A sum of squares for a compass model on an infinite decorated chain of four sites per cell

Each site has a spin ½ with Pauli matrices X, Y, Z, and a string is a product of these. H is the sum of h over all shifts of the site numbers by multiples of 4. Enclose the ground-state energy per cell, e₀, for
  (a) h = −Z₁Z₃ − Z₁Z₄ − X₂X₃ − Y₃Y₄ − X₄X₅
  (b) h = 2Z₁Z₃ + X₁X₄ + X₂X₃ + Y₃Y₄ + Z₄Z₅
  (c) h = −Z₁Z₃ − Y₁Y₄ − 3X₂X₃ + 3Z₃Z₄ − 3X₄X₅

Bounds are rounded outwards (lower ones down, upper ones up). Unless stated otherwise, percentages come from the rounded numbers as printed.

(a) Giving each term its own lowest eigenvalue, e₀ ≥ −5. The aim is to write the energy as a constant plus squares A†A, whose means cannot be negative. H is unchanged by shifts. Average the ground state over them, and write ≃ between operators that then have equal means. In A†A, two strings with real coefficients leave a cross term only if they commute, and a relative factor i reverses that. Take
  A₁ = 2Z₁ − 3Z₄ − iY₃X₄ + 2iY₄X₅
    A₁†A₁ = 18 − 12Z₁Z₄ − 6Y₃Y₄ − 12X₄X₅
  A₂ = 2X₂ − 3X₃ − 2iZ₁Y₃ + iZ₃Y₄
    A₂†A₂ = 18 − 12X₂X₃ − 12Z₁Z₃ − 6Y₃Y₄
Let W = A₁†A₁ + A₂†A₂, and compare it with the energy term by term:
operator | coefficient in W | in 12h
Z₁Z₃ | −12 | −12
Z₁Z₄ | −12 | −12
X₂X₃ | −12 | −12
Y₃Y₄ | −6 − 6 = −12 | −12
X₄X₅ | −12 | −12
1 | 18 + 18 = 36 | 0
So 12h ≃ W − 36. As ⟨W⟩ ≥ 0, e₀ ≥ −3.

For an upper bound, take these blocks side by side (unnormalized, with Z = 1 on ↑), repeated every four sites:
  |↑⟩ + |↓⟩ on site 2, with ⟨X₂⟩ = 1
  5|↑↑↑⟩ + |↑↓↓⟩ + 2|↓↑↑⟩ − |↓↓↑⟩ on sites 3, 4 and 5, with ⟨X₃⟩ = 20/31, ⟨Z₃⟩ = 21/31, ⟨Z₄⟩ = 27/31, ⟨Z₅⟩ = 29/31, ⟨Y₃Y₄⟩ = ⟨X₄X₅⟩ = 10/31
A term's mean is the product of its parts' means in the blocks. This gives ⟨h⟩ = −(29/31)·(21/31) − (29/31)·(27/31) − 20/31 − 10/31 − 10/31 = −2632/961 ≤ −2.7388.

Hence −3 ≤ e₀ ≤ −2.7388, a gap of 9.5% of the trial energy's depth below the spectrum's mean (at 0). A ring of 12 sites gives −2.862 (uncertified). Of the unrounded lower bound's slack in that ring, in shares rounded to add up, the squares in turn hold 82%, 18%.

(b) Term by term, e₀ ≥ −6. Average as before. Take
  A₁ = 4 + 4Z₁Z₃ + 2X₂X₃ + iY₁Z₃X₄ − iZ₁X₃Y₄ + iX₂Z₃Y₄
    A₁†A₁ = 39 + 32Z₁Z₃ + 16X₂X₃ + 8X₁X₄ + 12Y₃Y₄ + 4Y₁X₂Y₃X₄
  A₂ = 2 + 5X₁X₄ − iZ₁X₂Y₃ + iX₁Y₃Z₄ − 4iX₁Y₄Z₅
    A₂†A₂ = 47 + 20X₁X₄ − 10Y₁X₂Y₃X₄ + 10Y₃Y₄ + 40Z₄Z₅
Let W = 5A₁†A₁ + 2A₂†A₂:
operator | in W | in 80h
Z₁Z₃ | 5·32 = 160 | 160
X₁X₄ | 5·8 + 2·20 = 80 | 80
X₂X₃ | 5·16 = 80 | 80
Y₃Y₄ | 5·12 + 2·10 = 80 | 80
Z₄Z₅ | 2·40 = 80 | 80
Y₁X₂Y₃X₄ | 5·4 + 2·(−10) = 0 | 0
1 | 5·39 + 2·47 = 289 | 0
So 80h ≃ W − 289. Thus e₀ ≥ −3.6125.

For an upper bound, take these blocks side by side, repeated every four sites:
  |↑↑↓⟩ + |↑↓↓⟩ − 7|↓↑↑⟩ − 2|↓↓↑⟩ − |↓↓↓⟩ on sites 1, 3 and 4, with ⟨Z₁⟩ = −13/14, ⟨X₃⟩ = 15/28, ⟨Z₄⟩ = 25/28, ⟨X₁X₄⟩ = −9/28, ⟨Z₁Z₃⟩ = −11/14, ⟨Y₃Y₄⟩ = −1/4
  |↑⟩ − |↓⟩ on site 2, with ⟨X₂⟩ = −1
This gives ⟨h⟩ = 2·(−11/14) − 9/28 + (−1)·(15/28) − 1/4 + (25/28)·(−13/14) = −1375/392 ≤ −3.5076.

Hence −3.6125 ≤ e₀ ≤ −3.5076, a gap of 3.0% of the trial energy's depth below the spectrum's mean (at 0). A ring of 12 sites gives −3.539. The squares hold 22%, 78%.

(c) Term by term, e₀ ≥ −11. Average as before. Take
  A₁ = 3 − Z₁Z₃ − 3X₂X₃ + iX₂Y₃Z₄
    A₁†A₁ = 20 − 6Z₁Z₃ − 18X₂X₃ − 2Z₁X₂X₃Z₄ + 6Z₃Z₄
  A₂ = 6 + 12Z₃Z₄ + iZ₁X₂Y₃ + 3iY₁Z₃X₄ − 9iZ₃Y₄X₅
    A₂†A₂ = 271 + 144Z₃Z₄ + 24Z₁X₂X₃Z₄ − 72Y₁Y₄ − 216X₄X₅ + 6X₁X₂X₃X₄
Let W = 12A₁†A₁ + A₂†A₂:
operator | in W | in 72h
Z₁Z₃ | 12·(−6) = −72 | −72
Y₁Y₄ | −72 | −72
X₂X₃ | 12·(−18) = −216 | −216
Z₃Z₄ | 12·6 + 144 = 216 | 216
X₄X₅ | −216 | −216
Z₁X₂X₃Z₄ | 12·(−2) + 24 = 0 | 0
X₁X₂X₃X₄ | 6 | 0
1 | 12·20 + 271 = 511 | 0
So 72h ≃ W − 511 − 6X₁X₂X₃X₄. As ⟨W⟩ ≥ 0 and no string's mean exceeds 1 in size, e₀ ≥ (−511 − 6)/72 = −517/72 ≥ −7.1806.

For an upper bound, take these blocks side by side, repeated every four sites:
  |↑⟩ + |↓⟩ on site 2, with ⟨X₂⟩ = 1
  3|↑↑↓⟩ + 5|↑↓↑⟩ + 5|↓↑↓⟩ + 3|↓↓↑⟩ on sites 3, 4 and 5, with ⟨X₃⟩ = ⟨X₄X₅⟩ = 15/17, ⟨Z₃⟩ = ⟨Y₄⟩ = ⟨Y₅⟩ = ⟨Z₅⟩ = 0, ⟨Z₃Z₄⟩ = −8/17
This gives ⟨h⟩ = −3·(15/17) + 3·(−8/17) − 3·(15/17) = −114/17 ≤ −6.7058.

Hence −7.1806 ≤ e₀ ≤ −6.7058, a gap of 7.1% of the trial energy's depth below the spectrum's mean (at 0). A ring of 12 sites gives −7.001. The squares hold 32%, 68%, and the leftover terms 0%.